Torsional levels of 2-nitropyridine

Let φ be the O–N–C–N dihedral angle of 2-nitropyridine (SMILES O=[N+]([O-])c1ccccn1). In cm⁻¹, on 2π-periodic functions,

H = −F d²/dφ² + V, F = 0.642, V = 343 − 460 cos 2φ + 112 cos 4φ + 9 cos 6φ.

V was fitted to MP2/def2-TZVP energies along a relaxed scan (rms error 2 cm⁻¹), and F to the inverse reduced moment of inertia; the rounded numbers define H. Let E₀ < E₁ < … be the levels whose states are even in φ and have period π. Bound the ground level E₀ and the spacings above it, and find what they prove about the shape of 2-nitropyridine. All claims are about this model, not about experiment.

Bounds, including derived ones, the tabulated min U and any figure marked "at least" or "at most", are rounded outwards (lower ones down, upper ones up). Percentages come from the printed numbers.

Between 0° and 90°, V peaks at 0° (4.0) and 90° (906.0). The well at 13° has V = 0.37 and V″ = 513.67, so its harmonic quantum is √(2·0.642·513.67) = 25.68 and its harmonic ground level 13.21.

For any S(φ), Barta's inequality with exp S gives E₀ ≥ min U, where U = V − 0.642(S″ + S′²). A cosine series S makes U a polynomial in cos 2φ, whose minimum is checked by Sturm's theorem.

S = 2 cos 2φ gives U ≈ 337.86 − 454.86 cos 2φ + 117.14 cos 4φ + 9.00 cos 6φ, with the minimum 2.49 at 15°.

S = 9.68 cos 2φ − 2.04 cos 4φ gives a U with the minima 7.075 at 12° and 7.331 at 40°.

S = 6.074 cos 2φ − 0.3355 cos 4φ − 0.3669 cos 6φ gives a U with the minima 7.5753 at 9° and 7.5776 at 24°.

cosines in S | best min U found | distance to the upper bound 7.673883, relative to the zero-point energy 7.30 | time
1 | 2.4 | 72% | 80 ms
2 | 7.07 | 8.3% | 100 ms
3 | 7.575 | 1.4% | 100 ms
4 | 7.632 | 0.57% | 200 ms
6 | 7.6706 | 0.045% | 400 ms
8 | 7.67361 | 0.0037% | 0.97 s

Excited levels need another argument. Keep cos mφ for even m ≤ M. Within the omitted waves H ≥ 0.642m², and only the first 3 of them couple back, so a finite matrix bounds every level from below. That floor passes E₁ only from m ≈ √(46.86/0.642) = 8.5. The upper ends are Ritz values, and the results after this table use M = 30.

M | E₀ | E₁ | time
6 | [−94, 9] | [7, 119] | 5 ms
12 | [−14, 8] | [8, 48] | 5 ms
18 | [7.67342, 7.67409] | [46.839, 46.868] | 7 ms
24 | [7.673882, 7.673883] | [46.862718, 46.862759] | 10 ms
30 | [7.673882, 7.673883] | [46.862741, 46.862742] | 10 ms

In this table Barta's bound with 4 cosines is passed at M = 18. The lowest harmonic level, 13.21, is too high by at least 5.5.

With E₁ in [46.862741, 46.862742], the spacing E₁ − E₀ is 39.188 to 39.189. The same truncation works in the other sectors, where the bounds are subtracted before rounding. Among sin mφ with even m, the lowest level is 14.987 to 14.988 above E₀. Among cos mφ with odd m, the lowest level is at most 7×10⁻¹⁰ above E₀. Among sin mφ with odd m, the lowest level is 14.987 to 14.988 above E₀. E₀ provably lies above the hump at 0°.

Gaps and ratios use the printed bounds unless stated. Intermediate decimals and uncertified values are each rounded from full precision.